Partition function of an Ising spin glass on the complete bipartite graph K(3,5)

Spins σ = ±1 on sites a to h have H = −ΣJσσ′ over 15 bonds.
J = 1: af, bh, cd, ce, cf
J = −1: ad, ae, ag, ah, bd, be, bf, bg, cg, ch
Bound ln Z at kT = 2.

Bounds are rounded outwards (lower ones down, upper ones up), and the gaps between them come from the printed numbers.

As a trial state, keep only the tree af, ag, bd, be, bh, cf, ch. Correlations multiply along it, with t = tanh(1/2) = 0.4621, so the other bonds' J⟨σσ⟩ are: ad via fchb, −t⁵; ae via fchb, −t⁵; ah via fc, t³; bf via hc, t³; bg via hcfa, −t⁵; cd via hb, t³; ce via hb, t³; cg via fa, t³. Gibbs–Bogoliubov adds (5t³ − 3t⁵)/T to 8 ln 2 + 7 ln cosh(1/2), so ln Z ≥ 6.601. Retuning the tree's correlations gives 6.789, with ch moving most, to −0.83.

If a random tree contains each bond with probability ρ, then H is the mean of tree models with couplings J/ρ, and convexity bounds ln Z from above. With the three trees
af, ag, be, bf, cd, cg, ch
ad, ae, ah, be, ce, cf, cg
ae, bd, bf, bg, bh, cd, ce
equally likely, ln Z ≤ 8 ln 2 + 3 ln cosh(3/2) + 4 ln cosh(3/4) ≤ 9.145. Over all 2,025 spanning trees, ρ is the effective resistance: 7/15 on every bond. That gives 8.970.

Any n sites can hold Σρ ≤ n − 1, and within that limit the best ρ evens out |J|/ρ. The densest part is the whole graph, with Σ|J| = 15 for seven tree bonds. So ln Z ≤ 8 ln 2 + 7 ln cosh(15/14) ≤ 8.970, whatever the signs.

Splitting Z by the relative signs of some spins merges them into one, which feels the sum of their fields. Each line bounds one branch's ln Z with its own best ρ, after any constant ΣJσσ′/T among the merged spins.
a = b: field −2d − 2e − 2g; 7 ln 2 + 4 ln cosh(9/8) + 2 ln cosh(1/2) ≤ 7.221
a = −b: field 2f − 2h; 7 ln 2 + 3 ln cosh(1) + 3 ln cosh(1/2) ≤ 6.514
a = b = c: field −d − e + f − 3g − h; 6 ln 2 + ln cosh(3/2) + 4 ln cosh(1/2) ≤ 5.4948
a = b = −c: field −3d − 3e − f − g + h; 6 ln 2 + 2 ln cosh(3/2) + 3 ln cosh(1/2) ≤ 6.2302
a = −b = c: field d + e + 3f − g − 3h; 6 ln 2 + 2 ln cosh(3/2) + 3 ln cosh(1/2) ≤ 6.2302
a = −b = −c: field −d − e + f + g − h; 6 ln 2 + 5 ln cosh(1/2) ≤ 4.7595
The table sums Z over the branches, giving each its own retuned tree for the lower bound. The spins are picked greedily for the upper bound, in an untimed search. Gaps are relative to ln Z − 8 ln 2, which by enumeration is 1.682.
spins merged | ln Z ≥ | ln Z ≤ | gap | time
ab | 7.155 | 7.622 | 28% | 0.05 s
abc | 7.226 | 7.227 | 0.059% | 0.01 s

Of 30 rings of 4 bonds, 16 are frustrated. Enumeration gives the levels −9 (×4), −7 (×14), −5 (×22), −3 (×34), … and ln Z = 7.227. Bethe's choice ρ = 1 gives 7.347, which the bounds already show to be too high. At other temperatures, without branching, ln Z is bounded as follows.
T | tree ≥ | exact | reweighted ≤
8 | 5.60 | 5.66 | 5.80
4 | 5.78 | 6.00 | 6.51
1 | 10.57 | 10.86 | 15.79
1/2 | 19.40 | 19.45 | 30.70